Classical Heisenberg spins on the hcp lattice, with J₁, J₁′, J₂, J₄ and J₅

The infinite hcp lattice consists of the integer points (x, y, z) with x − y ≡ 0 mod 3 for even z and x − y ≡ 1 mod 3 for odd z, with metric R² = x² + xy + y² + 2z². Each site has a classical unit vector S in three dimensions, and H = Σ J Sᵢ·Sⱼ, counting each pair once, with couplings labelled by symmetry class.

class | R² | example | pairs per site
1 | 3 | (0,0,0) to (1,1,0), Δz = 0 | 3
1′ | 3 | (0,0,0) to (1,0,1), Δz = ±1 | 3
2 | 6 | (0,0,0) to (0,2,1) | 3
4 | 9 | (0,0,0) to (2,1,1), Δz = ±1 | 6
5 | 11 | (0,0,0) to (1,1,2) | 6

Bound the ground-state energy per site, E₀, for (J₁, J₁′, J₂, J₄, J₅) = (3, 3, 1, 1, 1), (12, −3, 6, 2, 4), (3, −1, 1, 1, −1) and (10, 4, −5, 3, 2).

Decimal bounds are rounded outwards (lower ones down, upper ones up). The field that saturates the spins is rounded up, and gaps come from the printed bounds.

The Luttinger–Tisza method relaxes |S| = 1 on every site to ⟨|S|²⟩ = 1 on average. The energy is then a quadratic form in Fourier modes, so E₀ ≥ min λ(k), where λ is the lowest eigenvalue of Λ = ½ Σ J e^(ik·r), summed over the separations r from one sublattice to another. Here k·r = ux + vy + wz, and the sublattices are those of (0,0,0) and (1,0,1). The nonzero upper entries are
Λ₁₁ = Λ₂₂ = J₁(cos(2u−v) + cos(u+v) + cos(u−2v)) + J₅(cos(2u−v+2w) + cos(2u−v−2w) + cos(u+v+2w) + cos(u+v−2w) + cos(u−2v+2w) + cos(u−2v−2w))
Λ₁₂ = (1/2)J₁′(e^(i(u+w)) + e^(i(u−w)) + e^(i(−v+w)) + e^(i(−v−w)) + e^(i(−u+v+w)) + e^(i(−u+v−w))) + (1/2)J₂(e^(i(2u−2v+w)) + e^(i(2u−2v−w)) + e^(i(2v+w)) + e^(i(2v−w)) + e^(i(−2u+w)) + e^(i(−2u−w))) + (1/2)J₄(e^(i(3u−v+w)) + e^(i(3u−v−w)) + e^(i(2u+v+w)) + e^(i(2u+v−w)) + e^(i(u−3v+w)) + e^(i(u−3v−w)) + e^(i(−u−2v+w)) + e^(i(−u−2v−w)) + e^(i(−2u+3v+w)) + e^(i(−2u+3v−w)) + e^(i(−3u+2v+w)) + e^(i(−3u+2v−w)))

Symmetric points of the zone, with some exact eigenvalues, are:
k₁ = (0°, 0°, 0°): 3J₁ − 3J₁′ − 3J₂ − 6J₄ + 6J₅, 3J₁ + 3J₁′ + 3J₂ + 6J₄ + 6J₅
k₂ = (0°, 0°, 90°): 3J₁ − 6J₅ (×2)
k₃ = (120°, 0°, 0°): (−3J₁ − 6J₅)/2 (×2)
k₄ = (60°, −60°, 0°): 3J₂ − J₁ − J₁′ − 2J₄ − 2J₅, J₁′ + 2J₄ − J₁ − 3J₂ − 2J₅
k₅ = (120°, 0°, 90°): (6J₅ − 3J₁)/2 (×2)
k₆ = (120°, 60°, 90°): 2J₅ − J₁ (×2)

For (3, 3, 1, 1, 1), in terms of each class's mean C = ⟨Sᵢ·Sⱼ⟩, the energy per site is E = 9C₁ + 9C₁′ + 3C₂ + 6C₄ + 6C₅ ≥ −33. A squared sum of the spins a, b, c, … of a cluster is never negative, and averaging it over the cluster's symmetry images constrains these means. Brackets give the classes of its pairs. Elaborate squares can do better than simple ones, but are listed only where they match the best bound from λ.
On the equilateral triangle a (0,0,0), b (1,1,0), c (−1,2,0) [all pairs in class 1], ⟨|a + b + c|²⟩ = 3 + 6C₁, so L₁ = 1 + 2C₁ ≥ 0.
On the 6-site cluster a (2,1,−1), b (0,0,0), c (1,1,0), d (−1,2,0), e (1,0,1), f (0,2,1) [bc, bd, cd, ef in class 1; ac, be, ce, cf, df in 1′; bf, de in 2; ab, ad in 4; ae, af in 5], ⟨|a + b + c + d + e + f|²⟩ = 6 + 8C₁ + 10C₁′ + 4C₂ + 4C₄ + 4C₅, so L₂ = 3 + 4C₁ + 5C₁′ + 2C₂ + 2C₄ + 2C₅ ≥ 0.
On the tetrahedron a (0,0,0), b (−1,2,0), c (0,−1,1), d (1,1,2) [ab in 1; ac in 1′; bc, cd in 4; ad, bd in 5], ⟨|a + b + c + d|²⟩ = 4 + 2C₁ + 2C₁′ + 4C₄ + 4C₅, so L₃ = 2 + C₁ + C₁′ + 2C₄ + 2C₅ ≥ 0. So E + 33/4 = (3/4)L₁ + (3/2)L₂ + (3/2)L₃ ≥ 0.
In floating point, λ = −3, 3, −15/2, −7, −3/2, −1 at the symmetric points. The least found is −15/2, at k₃. A grid of N steps along each reciprocal period misses at most B(2π/N)²/8, where B sums bounds on Λ's second derivatives in those phases. With B = 117/2, the grids N = 8, 64, 8192 (refined only where needed, in interval arithmetic) have the least λ = −7.3137, −7.4949, −7.5000, and so prove E₀ ≥ −11.9, −7.566, −7.5001, in 0.7 s.
Coplanar spins at azimuth k·r + φ on the site at r (one φ for each sublattice), with k = (120°, 0°, 0°), φ = (0°, 180°), all at polar angle 90° (as whenever none is given), have C = (−1/2, 0, 0, 0, −1/2) and E = −15/2. So −7.5001 ≤ E₀ ≤ −15/2. Relative to the size of the upper bound, the gaps were 340% (bonds), 10% (squares) and 0.0013% (Luttinger–Tisza, all from the grid and rounding). The lower bound used only ⟨|S|²⟩ = 1, so it holds for every mode. The uniform mode has eigenvalue 33, so at magnetization M, E ≥ −7.5001 + 40.5001M², and a field h ≥ 81.01, which adds −hM, saturates the spins.

For (12, −3, 6, 2, 4), E = 36C₁ − 9C₁′ + 18C₂ + 12C₄ + 24C₅ ≥ −99.
On a (−1,1,−1), b (0,0,0), c (1,1,0), d (−1,2,0), e (1,0,1), f (0,2,1) [bc, bd, cd, ef in 1; ab, ad, be, ce, cf, df in 1′; ac, bf, de in 2; ae, af in 5], ⟨|a + b + c + d + e + f|²⟩ = 6 + 8C₁ + 12C₁′ + 6C₂ + 4C₅, so L₄ = 3 + 4C₁ + 6C₁′ + 3C₂ + 2C₅ ≥ 0.
On the regular tetrahedron a (2,−1,0), b (0,0,0), c (1,1,0), d (1,0,1) [ab, ac, bc in 1; ad, bd, cd in 1′], ⟨|a + b + c − d|²⟩ = 4 + 6C₁ − 6C₁′, so L₅ = 2 + 3C₁ − 3C₁′ ≥ 0.
On the tetrahedron a (0,0,0), b (1,1,0), c (1,0,1), d (2,−1,2) [ab in 1; ac, bc, cd in 1′; ad, bd in 5], ⟨|a + b − c + d|²⟩ = 4 + 2C₁ − 6C₁′ + 4C₅, so L₆ = 2 + C₁ − 3C₁′ + 2C₅ ≥ 0.
On the rectangle a (2,−1,0), b (0,0,0), c (2,1,1), d (0,2,1) [ab, cd in 1; ac, bd in 2; ad, bc in 4], ⟨|a + b + c + d|²⟩ = 4 + 4C₁ + 4C₂ + 4C₄, so L₇ = 1 + C₁ + C₂ + C₄ ≥ 0. So E + 353/9 = (5/3)L₂ + 2L₄ + (13/9)L₅ + (25/3)L₆ + (26/3)L₇ ≥ 0.
Here λ = 39, 12, −30, −37, −6, −4 at the symmetric points. The least found is −37.4585, at k = (84.9°, −35.1°, 0°). With B = 2245/12, the grids N = 8, 64, 8192 have the least λ = −37, −37.4438, −37.4585, and so prove E₀ ≥ −51.5, −37.67, −37.4586, in 0.8 s.
Coplanar spins with k = (84.9°, −35.1°, 0°), φ = (0°, −60°) have C = (−0.3895434, 0.2713627, −0.7636385, 0.1751531, −0.3895434) and E ≤ −37.4585. So −37.4586 ≤ E₀ ≤ −37.4585. The gaps were 164% (bonds), 4.7% (squares) and 0.00027% (Luttinger–Tisza, all from the grid and rounding).

For (3, −1, 1, 1, −1), E = 9C₁ − 3C₁′ + 3C₂ + 6C₄ − 6C₅ ≥ −27.
On a (1,0,−1), b (2,−1,0), c (0,0,0), d (1,1,0), e (2,1,1), f (0,2,1) [bc, bd, cd, ef in 1; ab, ac, ad, de, df in 1′; be, cf in 2; bf, ce in 4; ae, af in 5], ⟨|b + c + d + e + f − a|²⟩ = 6 + 8C₁ − 2C₁′ + 4C₂ + 4C₄ − 4C₅, so L₈ = 3 + 4C₁ − C₁′ + 2C₂ + 2C₄ − 2C₅ ≥ 0.
On a (2,1,−1), b (0,0,0), c (−1,2,0), d (1,0,1), e (0,2,1) [bc, de in 1; bd, ce in 1′; be, cd in 2; ab, ac in 4; ad, ae in 5], ⟨|2a + b + c − d − e|²⟩ = 8 + 4C₁ − 4C₁′ − 4C₂ + 8C₄ − 8C₅, so L₉ = 2 + C₁ − C₁′ − C₂ + 2C₄ − 2C₅ ≥ 0. So E + 8 = 2L₈ + L₉ ≥ 0.
Here λ = −3, 15, −3/2, −3, −15/2, −5 at the symmetric points. The least found is −15/2, at k₅. With B = 163/3, the grids N = 8, 64, 8192 have the least λ = −7.0711, −7.4918, −7.5000, and so prove E₀ ≥ −11.3, −7.558, −7.5001, in 0.3 s.
Coplanar spins with k = (120°, 0°, 90°), φ = (0°, 180°) have C = (−1/2, 0, 0, 0, 1/2) and E = −15/2. So −7.5001 ≤ E₀ ≤ −15/2. The gaps were 260% (bonds), 6.7% (squares) and 0.0013% (Luttinger–Tisza, all from the grid and rounding).

For (10, 4, −5, 3, 2), E = 30C₁ + 12C₁′ − 15C₂ + 18C₄ + 12C₅ ≥ −87.
On the tetrahedron a (0,0,0), b (1,1,0), c (−1,2,0), d (0,−1,1) [ab, ac, bc in 1; ad in 1′; bd, cd in 4], ⟨|a + b + c + d|²⟩ = 4 + 6C₁ + 2C₁′ + 4C₄, so L₁₀ = 2 + 3C₁ + C₁′ + 2C₄ ≥ 0.
On the tetrahedron a (−1,1,−1), b (0,0,0), c (1,1,0), d (0,2,1) [bc in 1; ab, cd in 1′; ac, bd in 2; ad in 5], ⟨|b + c − a − d|²⟩ = 4 + 2C₁ − 4C₁′ − 4C₂ + 2C₅, so L₁₁ = 2 + C₁ − 2C₁′ − 2C₂ + C₅ ≥ 0.
On the tetrahedron a (0,−1,−1), b (0,0,0), c (1,1,0), d (1,0,1) [bc in 1; ab, bd, cd in 1′; ac in 4; ad in 5], ⟨|a + b + c + d|²⟩ = 4 + 2C₁ + 6C₁′ + 2C₄ + 2C₅, so L₁₂ = 2 + C₁ + 3C₁′ + C₄ + C₅ ≥ 0. So E + 39 = 6L₁₀ + 6L₁₁ + 6L₁₂ + 3(1 − C₂) ≥ 0.
Here λ = 27, 18, −21, −39, −9, −6 at the symmetric points. The least found is −39, at k₄.
Collinear spins with k = (120°, 60°, 0°), φ = (0°, −120°) have C = (−1/3, −1/3, 1, −1/3, −1/3) and E = −39. So E₀ = −39. The gaps were 123% (bonds) and 0 (squares).